Temple and Schur bounds for V₄ as a square

All 4 sites are V⁴⁺ (s = 1/2). H = Σ J Sᵢ·Sⱼ over 4 bonds (model values, cm⁻¹):
J = 220 on 2–3
J = 200 on 1–2
J = 180 on 1–4
J = 170 on 3–4
Bound E(S), the lowest energy of total spin S, and find the ground state's spin.

Bounds are rounded outwards (lower ones down, upper ones up), and the terms of Schur's sum are rounded up. Errors and differences come from the printed numbers.

With S(…) summing spins, H is H₀ = 180 S(1,3)·S(2,4) plus V = 20 S₁·S₂ + 40 S₂·S₃ − 10 S₃·S₄. If S(1,3) and S(2,4) have spins a and b, H₀ has Kambe's levels ε = −90 a(a+1) − 90 b(b+1) + 90 S(S+1). Piece by piece,
  20 S₂·S(1,3) ≥ −20×(1/2)×(1 + 1) = −20
  20 S₂·S₃ ≥ −20×(1/2)×(1/2 + 1) = −15
  −10 S₃·S₄ ≥ −10×(1/2)×(1/2) = −2.5
Pairs in several pieces get their full J: 2×20 = 40 on 2–3. So V ≥ −20 − 15 − 2.5 = −37.5.

By Weyl, a sector's nth level is at least its nth ε − 37.5; ρ is this bound for n = 2. Its first Kambe state has ⟨H⟩ = η ≥ E, where each bond of V adds J × projection factors × the dot product of the groups it joins. V's squared elements w to other states follow from 6j symbols, and only nonzero ones are listed. Temple gives E ≥ η − Σw/(ρ − η) if η < ρ. The Schur complement gives E ≥ L if L < ρ and Σ w/(ε − 37.5 − L) ≤ η − L.

S = 1, 3 multiplets: (a, b) = (1, 1) at ε = −180, (0, 1) at 0, (1, 0) at 0.
  η = −180 + 20×(1/2)×(1/2)×(−1) + 40×(1/2)×(1/2)×(−1) − 10×(1/2)×(1/2)×(−1) = −192.5, and ρ = −37.5.
  To (0, 1) at 0: w = (20 − 40 + 10)²×1/8 = 12.5
  To (1, 0) at 0: w = (20 + 40 + 10)²×1/8 = 612.5
  Temple: E ≥ −192.5 − 625/155 ≥ −196.54.
  Schur: L = −196.44 works, as 12.5/158.94 + 612.5/158.94 ≤ 0.079 + 3.854 = 3.933 ≤ 3.94.

S = 0, 2 multiplets: (a, b) = (1, 1) at ε = −360, (0, 0) at 0.
  η = −360 + 20×(1/2)×(1/2)×(−2) + 40×(1/2)×(1/2)×(−2) − 10×(1/2)×(1/2)×(−2) = −385, and ρ = −37.5.
  To (0, 0) at 0: w = (20 − 40 − 10)²×3/16 = 168.75
  Temple: E ≥ −385 − 168.75/347.5 ≥ −385.49.
  Schur: L = −385.49 works, as 168.75/347.99 ≤ 0.485 ≤ 0.49.

Diagonalization certifies −195.733 ≤ E(1) ≤ −195.732. Errors from that upper end, relative to η − E ≈ −192.5 + 195.732 = 3.232, with Schur and Ritz keeping the lowest Kambe states exactly:
  Weyl: ≥ −217.5 (674%)
  Temple: ≥ −196.54 (25%)
  1 state: ≥ −196.44 (22%), ≤ −192.5 (100%)
Second-order perturbation theory, −192.5 − 12.5/180 − 612.5/180 ≈ −195.97, is too low by 7.4% of η − E.

For other spins Weyl gives E(2) ≥ 142.5 from (1, 1). So S = 0 is lowest, by between −195.733 + 385 = 189.267 and −195.732 + 385.49 = 189.758 cm⁻¹.